A particle in a polyiamond of 23 triangles

·· ▲A ·· ▲B ·· ·· ··
▲C ▼D ▲E ▼F ▲G ▼H ▲I
▼J ▲K ▼L ▲M ▼N ▲O ▼P
▲Q ▼R ▲S ▼T ▲U ▼V ▲W

These equilateral triangles of side 1 are joined along their common edges. Bound the lowest eigenvalue λ₁ of the continuum −∇² with hard walls. How much must be known about the higher levels?

Bounds are rounded outwards (lower ones down, upper ones up), and the tabulated levels μ are rounded down and Ritz values up. Gaps come from the printed bounds.

The area is 23√3/4, so Faber–Krahn gives λ₁ ≥ 1.824. Along the three lattice directions, chord lengths ℓ are at most (4, 4, 4) in E, F and L; (4, 4, 3) in G, K, M, N, O, R, T, U and V; (4, 3, 3) in S. Each chord costs at least π²/ℓ², |∇ψ|² is 2/3 of the three squared derivatives' sum, and no triangle, listed or not, has a smaller Σ1/ℓ² than the first, so λ₁ ≥ (2π²/3)(1/16 + 1/16 + 1/16) ≥ 1.233.

Crouzeix–Raviart functions are linear on each triangle and match only at edge midpoints. Their lowest level μ obeys μu = 16u − 4s, where s sums u over the other edges of an edge's two triangles. By Collatz–Wielandt, the largest s/u for any positive u on the 27 inner edges bounds μ from below:

edge | u | s | s/u ≤
AD | 21 | 25 + 48 = 73 | 3.477
BF | 31 | 56 + 52 = 108 | 3.484
CD | 25 | 21 + 17 + 48 = 86 | 3.440
CJ | 17 | 25 + 33 = 58 | 3.412
DE | 48 | 21 + 25 + 56 + 67 = 169 | 3.521
EF | 56 | 31 + 48 + 67 + 52 = 198 | 3.536
EL | 67 | 48 + 56 + 60 + 73 = 237 | 3.538
FG | 52 | 31 + 56 + 36 + 61 = 184 | 3.539
GH | 36 | 52 + 61 + 14 = 127 | 3.528
GN | 61 | 52 + 36 + 71 + 57 = 216 | 3.541
HI | 14 | 36 + 13 = 49 | 3.500
IP | 13 | 14 + 31 = 45 | 3.462
JK | 33 | 17 + 60 + 39 = 116 | 3.516
KL | 60 | 67 + 33 + 39 + 73 = 212 | 3.534
KR | 39 | 33 + 60 + 19 + 26 = 138 | 3.539
LM | 73 | 67 + 60 + 71 + 60 = 258 | 3.535
MN | 71 | 61 + 73 + 60 + 57 = 251 | 3.536
MT | 60 | 73 + 71 + 34 + 34 = 212 | 3.534
NO | 57 | 61 + 71 + 31 + 38 = 201 | 3.527
OP | 31 | 13 + 57 + 38 = 108 | 3.484
OV | 38 | 57 + 31 + 26 + 19 = 133 | 3.500
QR | 19 | 39 + 26 = 65 | 3.422
RS | 26 | 39 + 19 + 34 = 92 | 3.539
ST | 34 | 60 + 26 + 34 = 120 | 3.530
TU | 34 | 60 + 34 + 26 = 120 | 3.530
UV | 26 | 38 + 34 + 19 = 91 | 3.500
VW | 19 | 38 + 26 = 64 | 3.369

So μ ≥ 16 − 4×216/61 = 112/61, from GN. Liu's bound 1/λ₁ ≤ 1/μ + (0.1893h)² allows for what such functions miss on triangles of side h. With h = 1 it gives λ₁ ≥ 1.722. From above, take a continuous piecewise linear ψ with these values on the lattice with h = 1/2, where dots lie on the wall:

         ·       ·
       ·   ·   ·   ·
     ·   2   ·   4   ·   ·   ·
   ·   5   8  10  10   7   4   ·
 ·   4  10  14  16  14   9   4   ·
   ·   7  13  17  17  13   7   ·
     ·   8  13  15  13   8   ·
   ·   3   6   8   8   6   3   ·
 ·   ·   ·   ·   ·   ·   ·   ·   ·

With Σψ² = 3158 and Σψψ′ = 8174 over neighbouring pairs, λ₁ ≤ 32(9474 − 8174)/(9474 + 8174) ≤ 2.358. On finer meshes, the same two methods give:

h | edges | μ | lower | upper | gap/upper | time
1/2 | 123 | 2.0832 | 2.045 | 2.350 | 13% | 7 ms
1/4 | 522 | 2.1497 | 2.139 | 2.241 | 4.6% | 10 ms
1/8 | 2148 | 2.1738 | 2.171 | 2.207 | 1.6% | 30 ms
1/16 | 8712 | 2.1827 | 2.182 | 2.195 | 0.59% | 0.3 s (also bounding λ₂ to λ₅)

The finest mesh also proves λ₂ ≥ ρ = 4.75. For a normalized trial state u of energy Λ < ρ and a field σ with div σ = −Λu, let η² = ∫|σ − ∇u|². Lehmann–Goerisch gives 1/λ₁ ≤ 1/Λ + ρη²/(Λ²(ρ − Λ)).

degree | triangles | η² | lower | upper Λ | gap/upper | time
2 | 92 | 0.0216 | 2.164 | 2.204 | 1.8% | 9 ms
4 | 92 | 0.00504 | 2.1822 | 2.1916 | 0.43% | 10 ms
2 | 172, graded | 0.00343 | 2.1851 | 2.1915 | 0.29% | 10 ms
4 | 252, graded | 2.45×10⁻⁵ | 2.188349 | 2.188395 | 0.0021% | 30 ms

Keep degree 4 without grading, whose lowest Ritz values are 2.1916, 4.774, 6.149 and 8.692. With n states, ρ must bound level n + 1 and exceed the n-th of these.

n | source of ρ | ρ | λ₁ ≥ | gap/2.1916
1 | two equal discs (Krahn–Szegő) | 3.64 | 2.178 | 0.62%
1 | h = 1/2 | 4.36 | 2.181 | 0.48%
1 | h = 1/4 | 4.64 | 2.1820 | 0.44%
1 | h = 1/16 | 4.75 | 2.1822 | 0.43%
2 | h = 1/16 | 6.11 | 2.1836 | 0.37%
4 | h = 1/16 | 8.97 | 2.1848 | 0.31%